The low levels of Li₂He₂H₄¹³⁺ as a piece of the face-centred cubic lattice

Nuclei 1–8, of charges 1, 2, 1, 3, 1, 2, 3, 1, are fixed at (0,1,0), (0,2,1), (1,0,0), (1,2,0), (1,3,1), (2,0,1), (2,1,0) and (3,1,1), in units of 1/√2. An electron in ℝ³, at distances r₁, …, r₈ from them, has H = −½Δ − 1/r₁ − 2/r₂ − 1/r₃ − 3/r₄ − 1/r₅ − 2/r₆ − 3/r₇ − 1/r₈ in atomic units. Which levels lie below −9.245, and in what order?

Bounds are rounded outwards (lower ones down, upper ones up). Gaps come from the printed bounds.

The point group Cs makes the sites within {1,3}, {2,6}, {4,7} and {5,8} equivalent. Its 2 symmetry sectors are named here by a function that belongs to each, about the centroid, (s) being the invariant one. The second level of (s) is called 2(s). One s orbital on each of the 8 sites spans 4×(s) and 4×(x−y), and the 24 p orbitals span 12×(s) and 12×(x−y).

The table gives the distances Rᵢⱼ and, from their unrounded values, the potential of the other charges Zⱼ and ⟨H⟩ (rounded up) in each nucleus's own 1s orbital.
site | to 1 | to 2 | to 3 | to 4 | to 5 | to 6 | to 7 | to 8 | Σ Zⱼ/Rᵢⱼ | 1s energy
1 | 0 | 1 | 1 | 1 | 1.73 | 1.73 | 1.41 | 2.24 | 10.3 | −8.70
2 | 1 | 0 | 1.73 | 1 | 1 | 2 | 1.73 | 2.24 | 8.76 | −10.4
4 | 1 | 1 | 1.41 | 0 | 1 | 1.73 | 1 | 1.73 | 9.44 | −13.8
5 | 1.73 | 1 | 2.24 | 1 | 0 | 2.24 | 1.73 | 2 | 9.15 | −8.02

By Birman–Schwinger, the levels below −(4.3)²/2 are as many as the eigenvalues above 4.3 of Σ ZᵢPᵢₙ/n, where Zᵢ is site i's charge and Pᵢₙ projects on its shell n of Sturmians (hydrogen orbitals with exponent 4.3) in the inner product of −½Δ + 9.245. Past shell N, replacing 1/n by 0 can only lower that count, and by 1/(N+1) only raise it. The larger count is finite once 14/(N+1) < 4.3, from N = 3 on. Interval arithmetic gives these numbers of levels in each sector, and of states in all:
N | (s) | (x−y) | states | time
2 | ≥0 | ≥0 | ≥0 | 7 ms
3 | 1–6 | 0–4 | 1–10 | 30 ms
4 | 1–4 | 1–2 | 2–6 | 70 ms
6 | 3 | 1–2 | 4–5 | 0.3 s
8 | 3 | 2 | 5 | 1.8 s
So exactly 5 states, not counting spin, lie below −9.245.

Moving the exponent from 4.3 until a count changes encloses each level E.
level | N=4 (0.4 s) | N=6 (0.9 s) | N=8 (5.3 s) | functions | last gap/(−E)
1(s) | [−15.8, −12.9] | [−14.99, −14.32] | [−14.85, −14.58] | 816 | 2%
2(s) | [−11.7, −8.7] | [−10.85, −10.27] | [−10.74, −10.54] | 816 | 2%
3(s) | [−10.4, −8.2] | [−9.97, −9.69] | [−9.934, −9.876] | 816 | 0.6%
1(x−y) | [−14.6, −10.1] | [−13.4, −12.3] | [−13.16, −12.78] | 816 | 3%
2(x−y) | [−11.3, −6.4] | [−10.1, −8.7] | [−9.84, −9.42] | 816 | 4%
Of 6 pairs of levels in different sectors, these columns order 1, 5 and 6. N = 8 proves 1(s) < 1(x−y) < 2(s) < 3(s) < 2(x−y).

The first excitation, to 1(x−y), costs between 1.42 and 2.07.

With all lengths times 0.5, N = 8 gives 1(s) in [−24.363, −24.279], 1(x−y) in [−18.71, −18.59], 2(s) in [−15.573, −15.497], 3(s) in [−14.840, −14.809] and 2(x−y) in [−11.24, −11.05]. So these levels have the same order at both sizes.